Adsorption–desorption dynamics of a gas of hard rods

Each site of an infinite chain is empty (0) or holds a particle (1). There may be no pair of particles at distance 1. A configuration's weight has a factor 1/2 for each particle. A particle leaves at rate 1, and an empty site fills at the rate new weight/old weight. Bound the generator's gap Δ in equilibrium.

All bounds are rounded outwards (lower ones down, upper ones up). The percentage width comes from the printed bounds, as does the percentage after “at least”, which is rounded down.

Minus the generator is H = Σhᵢ, where hᵢ flips site i (the dot), and is a projector times the sum g of its two rates:
context | 0 → 1 | 1 → 0 | g
0·0 | 1/2 | 1 | 3/2
Elsewhere its value is forced.
The moves connect all fillings of 2 or more sites, so only constants are invariant.

Path coupling gives Δ ≥ κ if a one-site difference between two copies always heals faster, by κ, than it spreads. It spreads to a neighbour at the difference of that neighbour's two flip rates. The worst contexts, one for each net rate:
context | healing rate | spreading rates at offsets −1,1 | net
10·01 | 3/2 | 0, 0 | 3/2
00·01 | 3/2 | 1/2, 0 | 1
00·00 | 3/2 | 1/2, 1/2 | 1/2
So Δ ≥ 1/2.

On 2 free sites (in parentheses) between fixed ones, the nonzero blocks of H are
0(00,01,10)0: [[2,−1,−1], [−2,2,0], [−2,0,2]]/2, eigenvalues 0, 1, 2
0(00,10)1 (and 1 more with this spectrum): [[1,−1], [−2,2]]/2, eigenvalues 0, 3/2

On 3 free sites, the nonzero blocks of H are
0(000,001,010,100,101)0: [[3,−1,−1,−1,0], [−2,3,0,0,−1], [−2,0,2,0,0], [−2,0,0,3,−1], [0,−2,0,−2,4]]/2, characteristic polynomial x(2x − 3)(x − 2)(4x² − 16x + 11), eigenvalues 0, (4 − √5)/2, 3/2, 2, (4 + √5)/2
0(000,010,100)1 (and 1 more with this spectrum): [[2,−1,−1], [−2,2,0], [−2,0,2]]/2, eigenvalues 0, 1, 2
1(000,010)1: [[1,−1], [−2,2]]/2, eigenvalues 0, 3/2

A short certificate, checked exactly, is M = {h₁,h₂} + (1/2)h₁ + (1/2)h₂ ≥ 0, with h² = (3/2)h. The anticommutators have total weight 1 at distance 1, as in H², and farther terms commute and have products ≥ 0. So the translates of M add up to at most H² − (1/2)H, and Δ ≥ 1/2.

The transfer matrix on 0, 1 is [[2,1], [2,0]]/2. From 2x² − 2x − 1 = 0 its top eigenvalue is (1 + √3)/2, with left vector (1, 0.3660) and right (1, 0.7321). Unrounded, these give P(00) = 0.5774, P(01) = 0.2113, P(10) = 0.2113.

Upper bounds. A test function Σₓe^(ikx)uₓ gives Δ ≤ f/S, its Dirichlet form over its variance, per site. Below, [w] is 1 where the string w occurs and 0 elsewhere. For u = [0] at k = π, f sums probability × rate × |change|² over one direction of each move that contributes: (1→0) 0.21132 × 1 × 1. S is the Fourier sum of the covariances at all distances, and both come from unrounded values. The best few distinct bounds from each length of string, with k the best multiple of π/2 or π/3 for each u:
u | mean | covariance at distance 0, 1, … | k | S | f | Δ ≤
[0] | 0.789 | 0.167, −0.0447, 0.0120 | π | 0.28868 | 0.21132 | 0.733
[00] | 0.577 | 0.244, 0.0893, −0.0239 | 2π/3 | 0.192 | 0.211 | 1.10
[01] | 0.211 | 0.167, −0.0447, 0.0120 | π | 0.28868 | 0.21132 | 0.733
[000] | 0.423 | 0.244, 0.131, 0.0479 | π | 0.113 | 0.128 | 1.14
[010] | 0.211 | 0.167, −0.0447, 0.0120 | π | 0.28868 | 0.21132 | 0.733
[0010] | 0.155 | 0.131, −0.0239, −0.0239, 0.00641 | π | 0.113 | 0.128 | 1.14
Optimizing u on 2, 3, 4, 7, 9 sites (1, 2, 3, 13, 34 parameters, 0.04 s) gives Δ ≤ 0.733, 0.719224, 0.719224, 0.719224, 0.719224 at k = π.

Lower bounds. Let εₘ be the least nonzero level of m consecutive terms with the worst fixed boundary. Terms more than 1 apart commute, so their products are ≥ 0, and ‖h‖ ≤ 3/2. Squaring the block and adding its translates, as Knabe did, then gives Δ ≥ (mεₘ − 3/2)/(m − 1). Gosset and Mozgunov's weights j(m + 1 − j) on the terms give (28/27)(ε₆ − 9/56) at m = 6. More flexibly, a semidefinite program makes Σᵢⱼhᵢhⱼ/(m − |i − j|) − γΣhᵢ/m + Y⊗1 − 1⊗Y ≥ 0 on the block, where Y acts on the excited states of m − 1 terms, within each class of strings that they connect. Over all translates Y cancels and only distant products are missing, so H² ≥ γH and Δ ≥ γ.
m | largest matrix | εₘ ≥ | that boundary | Knabe | Gosset–Mozgunov | unknowns in Y | γ | seconds
2 | 3 | 1 | 0…0 | 1/2 | 1/2 | 1 | 0.500 | <0.01
3 | 5 | 0.8819 | 0…0 | 0.572 | 0.599 | 5 | 0.703 | 0.02
4 | 8 | 0.8285 | 0…0 | 0.604 | 0.629 | 17 | 0.719223 | 0.02
5 | 13 | 0.7978 | 0…0 | 0.622 | 0.638 | – | not run | <0.01
6 | 21 | 0.7786 | 0…0 | 0.634 | 0.640 | – | not run | <0.01
7 | 34 | 0.7657 | 0…0 | 0.643 | 0.6407 | – | not run | <0.01
8 | 55 | 0.7566 | 0…0 | 0.6504 | 0.639 | – | not run | <0.01
9 | 89 | 0.7499 | 0…0 | 0.656 | 0.637 | – | not run | <0.01

What mattered at m = 4. Each version of that inequality is limited by a worst block state (uncertified), whose products at distance 0, 1, … add up to about the best γ, in units of its energy. With Y = 0 it has 15, 35, 35, 15% of its energy on successive terms, whereas Y forces equal shares.
version | products by distance | γ
Y = 0 | 1.500, −0.913, 0.032, ≈0 | 0.618
no products beyond distance 1 | 1.500, −0.896 | 0.603
full | 1.500, −0.813, 0.032, ≈0 | 0.719223

So 0.719223 ≤ Δ ≤ 0.719224, a width of under 0.001% of the upper bound. The level ε₉ exceeds Δ by at least 4.2%.